Gap of a valence-bond solid of spins 5/2 and 4

An infinite chain repeats the sites A, B, C, of spins 5/2, 5/2, 4. H = Σhᵢ has P(5) on AB, P(7/2) + (1/2)P(9/2) + (1/3)P(11/2) + (1/4)P(13/2) on BC and P(7/2) + (1/2)P(9/2) + (1/3)P(11/2) + (1/4)P(13/2) on CA, where P(J) projects two neighbours on total spin J. Bound the bulk gap Δ.

All bounds are rounded outwards (lower ones down, upper ones up). The percentage width comes from the printed bounds, as does the percentage after “at least”, which is rounded down.

The ground state Ω has n = 1, 4, 4 spin-½ singlets on AB, BC, CA, which caps J at 4, 5/2, 5/2, and is unique by the AKLT argument. With x = Sᵢ·Sᵢ₊₁:
AB: J = 0, 1, 2, 3, 4, 5 has x = −35/4, −31/4, −23/4, −11/4, 5/4, 25/4
BC, CA: J = 3/2, 5/2, 7/2, 9/2, 11/2, 13/2 has x = −25/2, −10, −13/2, −2, 7/2, 10, so h = −(2x + 25)(x + 10)(778x³ − 9825x² + 20541x − 9919)/32432400

Upper bounds. The single mode ΣuᵢSᵢᶻΩ is orthogonal to Ω. Sᵢᶻ raises a bond's total spin J by at most 1, so the bond costs K|uᵢ − uᵢ₊₁|², with K the product of the top J's probability, the mean squared matrix element and the first penalty. Correlations are ⟨SᵢᶻSⱼᶻ⟩ = (Sᵢ+1)(Sⱼ+1)/3 times −n/(n+2) for each bond between.
bond | J: probability | squared element | K | −n/(n+2)
AB | 0: 1/15, 1: 14/75, 2: 4/15, 3: 7/25, 4: 1/5 | 4 → 5: 55/108 | 11/108 | −1/3
BC | 3/2: 2/3, 5/2: 1/3 | 5/2 → 7/2: 110/63 | 110/189 | −2/3
CA | 3/2: 2/3, 5/2: 1/3 | 5/2 → 7/2: 110/63 | 110/189 | −2/3
For uᵢ = (−1)ⁱ a cell has energy 319/63 and squared norm 1151/23, so Δ ≤ 0.102. Multiplying uᵢ by 1, 1, 0 on A, B, C changes these to 11/7 and 371/23, so Δ ≤ 0.0975. Optimizing a plane wave that alters Ω's matrix-product tensors on 1, 2 sites (33, 181 parameters, 0.2 s) gives Δ ≤ 0.0974, 0.0693 at a phase per cell of π. On 1 site, waves with Sᶻ = 0, 1, 2 give 0.0974, 0.0974, 0.276.

On three sites the penalized spins of the two bonds overlap by 6j symbols. The lowest sectors of h₁ + h₂ with several states in which both bonds can be penalized:
sites | total spin | bond spins | overlaps | least nonzero level
ABC | 4 | 5 × 7/2,9/2,11/2,13/2 | [[10√2002/693,5√10010/1386,5√3003/2574,√286/1287]] | 0.2122
ABC | 5 | 5 × 7/2,9/2,11/2,13/2 | [[5√1001/231,5√55/66,5√429/429,1/√429]] | 0.06314
ABC | 6 | 5 × 7/2,9/2,11/2,13/2 | [[2√77/33,5√22/33,√(28/143),√(7/429)]] | 30888E⁴ − 95238E³ + 90717E² − 32342E + 3791 = 0, E = 0.2528
ABC | 7 | 5 × 9/2,11/2,13/2 | [[2√1122/99,√85085/429,2√273/117]] | 92664E³ − 193050E² + 97791E − 13984 = 0, E = 0.2588
BCA | 2 | 7/2,9/2 × 7/2,9/2 | [[2/3,4√5/21], [4√5/21,5/42]] | (588E² − 455E + 33)(588E² − 1309E + 495) = 0, E = 0.08101
BCA | 3 | 7/2,9/2,11/2 × 7/2,9/2,11/2 | [[1/21,46√11/231,√6006/231], [46√11/231,191/462,√546/231], [√6006/231,√546/231,1/66]] | (116424E² − 183246E + 50171)(116424E³ − 243642E² + 125351E − 18150) = 0, E = 0.2592
BCA | 4 | 7/2,9/2,11/2,13/2 × 7/2,9/2,11/2,13/2 | [[−283/495,334√5/3465,131√6/495,8√7/99], [334√5/3465,907/1386,31√30/495,√35/99], [131√6/495,31√30/495,391/4290,2√42/1287], [8√7/99,√35/99,2√42/1287,1/1287]] | 0.2497
BCA | 5 | 7/2,9/2,11/2,13/2 × 7/2,9/2,11/2,13/2 | [[382/1155,−32√455/1155,17√21/165,4√21/33], [−32√455/1155,23/66,98√195/2145,7√195/429], [17√21/165,98√195/2145,622/2145,8/143], [4√21/33,7√195/429,8/143,1/143]] | 0.2773
CAB has the same least levels as ABC.
Over all sectors, listed or not, the nonzero levels are at least 0.0631 on ABC and CAB; 0.081 on BCA. As H² ≥ Σ(hᵢ + hᵢ₊₁)² − Σhᵢ², and h² is at most its largest weight times h, H² ≥ γH holds with γ, set by AB, equal to 0.0631 + 0.0631 − 1, which is not positive.

Lower bounds. Let εₘ be the least nonzero level of m consecutive terms with open ends. Terms more than 1 apart commute, so their products are ≥ 0, and ‖h‖ ≤ 1. Squaring the block and adding its translates, as Knabe did, then gives Δ ≥ (mεₘ − 1)/(m − 1), which no length below makes positive. More flexibly, a semidefinite program makes Σᵢⱼhᵢhⱼ/(m − |i − j|) − γΣhᵢ/m + Y⊗1 − 1⊗Y ≥ 0 on the block, where Y acts on the excited states of m − 1 terms, within each total spin. Over all translates Y cancels and only distant products are missing, so H² ≥ γH and Δ ≥ γ.
m | largest matrix | εₘ ≥ | its total spin and sites | unknowns in Y | γ | seconds
2 | 6 | 0.0631 | 5, ABC | 9 | fails (≈ −0.68) | 0.1
3 | 33 | 0.0655 | 5/2, ABCA | 222 | fails (≈ −0.070) | 0.7
4 | 176 | 0.0607 | 5, ABCAB | 7163 | 0.0424 | 89

What mattered at m = 4. Each version of that inequality is limited by a worst block state (uncertified), whose products at distance 0, 1, … add up to about the best γ, in units of its energy. With Y = 0 it has 12, 38, 38, 12% of its energy on successive terms, whereas Y forces equal shares, on average over where the block starts.
version | % of its energy in the leading parts of h | products by distance | γ
Y = 0 | BC(7/2): 27.6, CA(7/2): 27.6, AB(5): 24.8, BC(9/2): 9.2, the rest: 10.8 | 0.897, −1.206, 0.155, 0.004 | none
no products beyond distance 1 | AB(5): 28, BC(7/2): 25, CA(7/2): 25, BC(9/2): 11, the rest: 11 | 0.890, −1.129 | none
full | BC(7/2): 28.5, CA(7/2): 28.5, AB(5): 25.9, BC(9/2): 8.2, the rest: 8.9 | 0.9136, −1.0223, 0.1421, 0.0091 | 0.0424

So 0.0424 ≤ Δ ≤ 0.0693, a width of 39% of the upper bound. The bound from the best explicit u above is too high by at least 40%.